A moment hierarchy for Mn₁₄ as a ring of 7 with a dangling site on each vertex

Sites 1…7 are Mn³⁺ (s = 2); sites 8…14 are Mn⁴⁺ (s = 3/2). H = Σ J Sᵢ·Sⱼ over 14 bonds (model values, cm⁻¹):
J = −10 on 1–8, 2–9, 3–10, 4–11, 5–12, 6–13, 7–14
J = 4 on 1–2, 1–7, 2–3, 3–4, 4–5, 5–6, 6–7
It has 1.3×10⁹ states and 14 site symmetries. Enclose its ground-state energy E₀.

Bounds, including those in the coupled state's steps, are rounded outwards (lower ones down, upper ones up). Gaps and percentages come from the printed bounds.

Luttinger–Tisza. As a matrix, J + diag(μ) ⪰ 0 for μ = 15.2 on {1…7} and 12.7 on {8…14}. Then H + ½Σ μSᵢ² is a sum of squares, and E₀ ≥ −½Σ μ s(s+1) = −½(7×15.2×6 + 7×12.7×3.75) ≥ −485.89. With s² instead, unentangled states have ⟨H⟩ ≥ −312.82.

Or split H into solvable pieces and their symmetry images, and add up the minima. S(A) sums the spins on the sites A:
  2 S₁·S(2,7) ≥ −2×2×(4 + 1) = −20; likewise S₂·S(1,3), S₃·S(2,4), S₄·S(3,5), S₅·S(4,6), S₆·S(5,7) and S₇·S(1,6)
  −10 S₁·S₈ ≥ −10×2×(3/2) = −30; likewise S₂·S₉, S₃·S₁₀, S₄·S₁₁, S₅·S₁₂, S₆·S₁₃ and S₇·S₁₄
Pairs in several pieces get their full J: 2×2 = 4 on 1–2 (and pairs equivalent by symmetry). So E₀ ≥ −7×20 − 7×30 = −350. Luttinger–Tisza's optimum would make −10 S₁·S₈ ≈ −47, below its minimum.

From above, couple spins of sizes a and b to c (a ⊗ b → c), step by step. In a coupled state Sᵢ acts as gᵢS(A) (projection theorem), with g = 1 at first. Joining A to B adds the energy K times the product S(A)·S(B), where K = Σ J gᵢgⱼ over the bonds between them:
  Align S(1,8) to 7/2: g = 3/7 for s = 3/2 and 4/7 for s = 2, inner bonds −10×3 = −30.
  Align S(2,9) to 7/2: g = 3/7 for s = 3/2 and 4/7 for s = 2, inner bonds −10×3 = −30.
  Align S(3,10) to 7/2: g = 3/7 for s = 3/2 and 4/7 for s = 2, inner bonds −10×3 = −30.
  Align S(4,11) to 7/2: g = 3/7 for s = 3/2 and 4/7 for s = 2, inner bonds −10×3 = −30.
  Align S(5,7,12,14) to 7: g = 3/14 for s = 3/2 and 2/7 for s = 2, inner bonds −2×10×3 = −60.
  Align S(6,13) to 7/2: g = 3/7 for s = 3/2 and 4/7 for s = 2, inner bonds −10×3 = −30.
  S(3,10) with S(4,11), 7/2 ⊗ 7/2 → 3: product (12 − 15.75 − 15.75)/2 = −9.75, K = 4×(4/7)×(4/7) = 64/49, energy −624/49; g scales by 1/2 and 1/2.
  S(5,7,12,14) with S(6,13), 7 ⊗ 7/2 → 7/2: product (15.75 − 56 − 15.75)/2 = −28, K = 2×4×(2/7)×(4/7) = 64/49, energy −256/7; g scales by (56 − 28)/15.75 = 16/9 and −7/9.
  S(2,9) with S(5,6,7,12,13,14), 7/2 ⊗ 7/2 → 7: product (56 − 15.75 − 15.75)/2 = 12.25, K = 0, energy 0; g scales by 1/2 and 1/2.
  S(1,8) with S(3,4,10,11), 7/2 ⊗ 3 → 13/2: product (48.75 − 15.75 − 12)/2 = 10.5, K = 0, energy 0; g scales by (15.75 + 10.5)/48.75 = 7/13 and 6/13.
  S(1,3,4,8,10,11) with S(2,5,6,7,9,12,13,14), 13/2 ⊗ 7 → 1/2: product (0.75 − 48.75 − 56)/2 = −52, K = 4×(2/7)×(4/13) + 4×(16/63)×(4/13) + 4×(12/91)×(2/7) + 4×(12/91)×(16/63) = 5440/5733, energy < −49.34.
So E₀ ≤ −5×30 − 60 − 624/49 − 256/7 − 49.34 < −308.64, with S = 1/2.

Matrix-product states of spin 1/2 keeping 10, 30, 100 and 300 multiplets (9 s) certify E₀ ≤ −324.79, −326.26, −326.35 and −326.35. From below, minimize ⟨H⟩ over moments that obey ⟨O†O⟩ ≥ 0 for O in a growing span of operators, and two commutator conditions that any ground state meets. Quadratics are Sᵢ·Sⱼ, Sᵢ×Sⱼ and the symmetric traceless tensors SᵢᵃSⱼᵇ (also with i = j). Gaps are relative to the best trial energy, −326.35:
  the identity and the 14 spins, which is Luttinger–Tisza with the best μ (10 moments, <0.1 s): E₀ ≥ −483.41, gap 48%
  + quadratics on the 14 bonds (58 moments, <0.1 s): E₀ ≥ −331.62, gap 1.6%
  + quadratics on 35 pairs within distance 2 (156 moments, <0.1 s): E₀ ≥ −328.95, gap 0.80%
  + quadratics on all 91 pairs (344 moments, 0.5 s): E₀ ≥ −327.61, gap 0.39%
  + ⟨[H, Sᵢ·Sⱼ×Sₖ]⟩ = 0 (344 moments, 0.4 s): E₀ ≥ −327.55, gap 0.37%
  + ⟨[O†, [H, O]]⟩ ≥ 0 (344 moments, 1 s): E₀ ≥ −327.51, gap 0.36%
  + Sᵢ(Sⱼ·Sₖ) and Sᵢ·Sⱼ×Sₖ on connected sites (638 moments, 2 s): E₀ ≥ −326.87, gap 0.16%
So −23.348 ≤ E₀/14 ≤ −23.310. Entanglement gains at least −312.82 + 326.35 = 13.53 cm⁻¹, and the enclosure's width, 0.52, is 3.8% of that.

The quadratics gain 155.8 in reaching −327.61. That bound falls to −347.76 (13% of the gain lost) without Sᵢ·Sⱼ, falls to −427.32 (64% of the gain lost) without Sᵢ×Sⱼ and barely changes without the tensors.

Uncertified mean ⟨Sᵢ·Sⱼ⟩ in the last relaxation (trial state in brackets), for 84 of the 91 pairs:
  distance 1: −4.21 (−4.19) on 7 pairs like 1–2, 2.99 (2.98) on 7 pairs like 1–8
  distance 2: 2.42 (2.41) on 7 pairs like 1–3, −3.02 (−3.00) on 14 pairs like 1–9
  distance 3: −0.86 (−0.85) on 7 pairs like 1–4, 1.83 (1.82) on 14 pairs like 1–10, −2.38 (−2.36) on 7 pairs like 8–9
  distance 4: −0.67 (−0.66) on 14 pairs like 1–11
  distance 5: −0.53 (−0.52) on 7 pairs like 8–11
The pieces' gap of 7.2% arises as the trial state's unrounded correlations give 2 S₁·S(2,7) ≈ −16.8 against −20 and −10 S₁·S₈ ≈ −29.85 against −30.

With ⟨H⟩ at most the trial energy, quadratics and commutators certify that in any ground state ⟨Sᵢ·Sⱼ⟩, averaged over the 7 pairs like 1–8, is in [2.95, 3], out of [−4.5, 3]. Likewise S(S+1) ≤ 5.4, so the total spin is at most 3/2.